Ground-state energy in 8 dimensions of jellium with the Riesz repulsion 1/r⁷

Identical classical particles lie in 8 dimensions at mean density 1, with the pair energy v(r) = 1/r⁷. A uniform neutralizing background removes the k = 0 Fourier component. Bound e₀, the infimum of the energy per particle e over all periodic configurations, with any cell and any number of particles in it.

Bounds are rounded outwards (lower ones down, upper ones up). Gaps come from the printed bounds, and shares of the slack are rounded so that they add up.

The potential is a mixture of Gaussians, v = ∫ exp(−τr²) dμ with dμ = τ^(5/2) dτ/Γ(7/2). Each is positive and has a positive transform, so it contributes at least the larger of 0 and [(π/τ)⁴ − 1]/2, before the background is subtracted. So split v at τ = π into the narrow part s = Γ(7/2, πr²)/(Γ(7/2) r⁷) and the wide part w, with ŵ(k) = ∫₀^π (π/τ)⁴ exp(−π²k²/τ) dμ. Poisson summation gives
e = b + ½ Σ n s(r) + ½ Σ m ŵ(k),
where n is the mean number of partners at distance r, m ≥ 0 is the Bragg intensity at |k| > 0 (1 for each reciprocal vector of a lattice), and transforms use exp(−2πik·x). Both sums are nonnegative, as in Onsager's argument, so e₀ ≥ b = [−ŝ(0) − w(0)]/2 ≈ (−33.0734 − 4.7248)/2, which rounds down to −18.8991.

Crystals, with both sums taken over all shells and their tails bounded:
crystal | first two r (n) | ½ Σ n s | first two k (m) | ½ Σ m ŵ | e, at most
E₈ | 1.414 (240), 2 (2160) | 0.891 | 1.414 (240), 2 (2160) | 0.556 | −17.452
D₈ | 1.297 (112), 1.834 (1136) | 1.470 | 1.091 (16), 1.542 (368) | 0.984 | −16.445
D₈* | 1.091 (16), 1.542 (368) | 1.996 | 1.297 (112), 1.834 (1136) | 0.844 | −16.059
A₈ | 1.233 (72), 1.743 (756) | 1.8562 | 1.082 (18), 1.431 (72) | 1.1450 | −15.897
A₈* | 1.082 (18), 1.431 (72) | 2.383 | 1.233 (72), 1.743 (756) | 1.012 | −15.504
ℤ⁸ | 1 (16), 1.414 (112) | 4.515 | 1 (16), 1.414 (112) | 1.903 | −12.481
Carried to more digits, the first has e ≤ −17.4524300.

The sums can't both be small. For any radial Schwartz function g, Σ n g(r) − Σ m ĝ(k) = ĝ(0) − g(0), so g ≤ s and ĝ ≥ −ŵ give Cohn and Kumar's bound e₀ ≥ b + [ĝ(0) − g(0)]/2. One shell, the same in r and k, satisfies this identity for every cubic in x = πr² times e⁻ˣ if x² − 9x + 15 = 0 and n = m = eˣ/((1/2)x − 1). The larger root is x = 6.791, so r = 1.4703 and n = 371.5. A cubic can thus gain at most (371.5/2)(0.003981 + 0.002568), which rounds up to 1.22. With x = πr² and y = πk², the transform takes x, x², x³ times e⁻ˣ to 4 − y, 20 − 10y + y², 120 − 90y + 18y² − y³ times e⁻ʸ. So
g = (−0.29 + 0.163x + 0.312x² − 0.0373x³) e⁻ˣ has
ĝ = (2.126 + 0.074y − 0.3594y² + 0.0373y³) e⁻ʸ.
Interval arithmetic proves both inequalities for this pair, which gains 1.208: e₀ ≥ −17.70.

Optimized polynomials, verified in the same way. Gaps are relative to the correlation energy, 17.45, by which the upper bound undercuts the 0 of uncorrelated particles. The shells (uncertified) are the first with a weight over 0.001 in the relaxed optimum, the cheapest n, m ≥ 0 that obey Poisson's formula to that degree. No configuration need have them.
degree | r (n) | k (m) | lower bound | gap | seconds
3 | 1.47 (372) | 1.47 (372) | −17.683 | 1.3% | 0.1
7 | 1.425 (262), 2.075 (3546) | 1.425 (262), 2.075 (3546) | −17.4952 | 0.25% | 0.1
11 | 1.417 (245), 2.02 (2488) | 1.417 (245), 2.02 (2488) | −17.4625 | 0.058% | 0.2
19 | 1.414 (240), 2.002 (2187) | 1.414 (240), 2.002 (2187) | −17.453182 | 0.0043% | 0.3
31 | 1.414 (240), 2 (2161) | 1.414 (240), 2 (2161) | −17.4524593 | 0.00017% | 0.6
So −17.4524593 ≤ e₀ ≤ −17.4524300. Cohn, Kumar, Miller, Radchenko and Viazovska proved the E₈ lattice optimal for every Gaussian, so it is the true ground state here.

On the E₈ crystal, the slack n (s − g)/2 or m (ŵ + ĝ)/2 of the last g is shared as under 0.1% at r = 1.414, under 0.1% at r = 2, 0.2% at r = 2.449, under 0.1% at k = 1.414, 0.1% at k = 2, 0.2% at k = 2.449 and 99.5% farther out.

With the g of degree 31, Σ n (s − g) is at most twice the gap of 2.93×10⁻⁵ in any configuration at least as good as the best crystal here. For r ≤ 1.15, s − g ≥ 0.055, so a particle averages at most 0.0011 partners there, where an ideal gas has 12. For r ≤ 1.25, s − g ≥ 0.01, so a particle averages at most 0.0059 partners there, where an ideal gas has 24. For 1.55 ≤ r ≤ 1.75, s − g ≥ 0.00025, so a particle averages at most 0.24 partners there, where an ideal gas has 222.